Rabi model with a Stark term and a Kerr term: lowest level of a sector

A doublet (σz = ±1, σ₊ = σ₋† = |↑⟩⟨↓|) couples to an untruncated oscillator a. In units of a's quantum,
H = a†a + 0.1σz + 0.25σz a†a + 0.02a†²a² + 0.6(a + a†)(σ₊ + σ₋).
Enclose the lowest energy E among the states that H connects to |0,↓⟩ (no quanta).

Bounds are rounded outwards (lower ones down, upper ones up). Gaps, misses and percentage errors come from the printed numbers.

aσ₊ annihilates |0,↓⟩, and a†σ₊ and a†σ₋ alternately generate |0,↓⟩, |1,↑⟩, |2,↓⟩, |3,↑⟩, |4,↓⟩, …. In this chain d(n) = ⟨n|H|n⟩ and β(n) = ⟨n−1|H|n⟩², counting sites from 0.
|2j,↓⟩: d(2j) = 2j − 0.1 − 0.25(2j) + 0.02(2j)(2j−1) = 0.08j² + 1.46j − 0.1, β(2j) = 0.36(2j).
|2j+1,↑⟩: d(2j+1) = (2j+1) + 0.1 + 0.25(2j+1) + 0.02(2j+1)(2j) = 0.08j² + 2.54j + 1.35, β(2j+1) = 0.36(2j+1).
Thus d = −0.1, 1.35, 1.44, 3.97, 3.14, 6.75, 5, 9.69, … and β = 0, 0.36, 0.72, 1.08, 1.44, 1.8, 2.16, 2.52, ….

For any weight q > 0, a link can lower the energy by at most qψ(n)² + (β/q)ψ(n−1)², by a completed square. So H ≥ diag R, with R(n) = d(n) − q(n) − β(n+1)/q(n+1) and q(0) = 0. The weights q(2j) = 0.75(2j) and q(2j+1) = 1.25(2j+1) give
R(2j) = 0.08j² + 1.46j − 0.1 − 0.75(2j) − 0.288 = 0.08j² − 0.04j − 0.388,
R(2j+1) = 0.08j² + 2.54j + 1.35 − 1.25(2j+1) − 0.48 = 0.08j² + 0.04j − 0.38.
So R = −0.388, −0.38, −0.348, −0.26, −0.148, … and E ≥ R(0) = −0.388.

Now keep sites 0 to 4 exact. For the tail, q(2j) = 0.8(2j) and q(2j+1) = 1.25(2j+1) give
R(2j) = 0.08j² + 1.46j − 0.1 − 0.8(2j) − 0.288 = 0.08j² − 0.14j − 0.388,
R(2j+1) = 0.08j² + 2.54j + 1.35 − 1.25(2j+1) − 0.45 = 0.08j² + 0.04j − 0.35.
Beyond site 4, R(n) ≥ R(6) = −0.088 ≥ x = −0.3839, so there the pivots of H − x, eliminated inwards by p(n) = d(n) − x − β(n+1)/p(n+1), are at least q(n). From q(5) = 6.25, rounding down:
p(4): 3.5239 − 1.8/6.25 → 3.2359
p(3): 4.3539 − 1.44/3.2359 → 3.9088
p(2): 1.8239 − 1.08/3.9088 → 1.5476
p(1): 1.7339 − 0.72/1.5476 → 1.2686
p(0): 0.2839 − 0.36/1.2686 → 0.0001
All are positive, so E ≥ −0.3839. The state ψ = (100, −47, 26, −7, 2) has Σψ² = 12938 and Σdψ² = −1000 + 2982.15 + 973.44 + 194.53 + 12.56 = 3162.68, and the links subtract 2(4700√0.36 + 1222√0.72 + 182√1.08 + 14√1.44) ≥ 8125.6, so ⟨H⟩ ≤ (3162.68 − 8125.6)/12938 ≤ −0.3835.

The coupling lowers the level by S = d(0) − E ≈ 0.284. Each row is a separate certificate, whose pivots keep more digits than the worked ones.
last site kept | lower (pivots) | upper (chain cut there) | gap/S | time
1 | −0.45 (tail) | −0.31 | 0.49 | 4 ms
2 | −0.385 | −0.371 | 0.049 | 6 ms
3 | −0.3839 | −0.3823 | 0.0056 | 3 ms
4 | −0.38380 | −0.38366 | 4.9e-4 | 3 ms
6 | −0.38378422 | −0.38378376 | 1.6e-6 | 5 ms
7 | −0.383784174 | −0.383784154 | 7.0e-8 | 4 ms
(tail): set by the least R further out.

The bound −0.388 misses by 1.5% of S, of which 96.1% is ⟨R⟩ − R(0) and 3.9% the dropped squares. Uncertified, ⟨a†a⟩ ≈ 0.289 and ⟨σz⟩ ≈ −0.648.

Second-order perturbation theory about site 0 gives −0.1 − 0.36/1.45 ≈ −0.34828, which is too high by 13% of S. Fourth order adds (0.36/1.45²)(0.36/1.45 − 0.72/1.54) ≈ −0.03754, and the sum, −0.38582, is too low by 0.72% of S. Without the odd links (rotating-wave approximation) the lowest level is the unpaired |0,↓⟩, at −0.1, which is too high by 100% of S.

With the couplings scaled by λ, new round weights, and the miss and S taken from each row's upper bound:
λ | bound from the least R | E | its miss/S
0.25 | −0.11800 | [−0.11567, −0.11566] | 15%
0.5 | −0.17200 | [−0.16441, −0.16440] | 12%
1.5 | −0.910 | [−0.806, −0.805] | 15%
2 | −1.570 | [−1.425, −1.424] | 11%
3 | −3.450 | [−3.125, −3.124] | 11%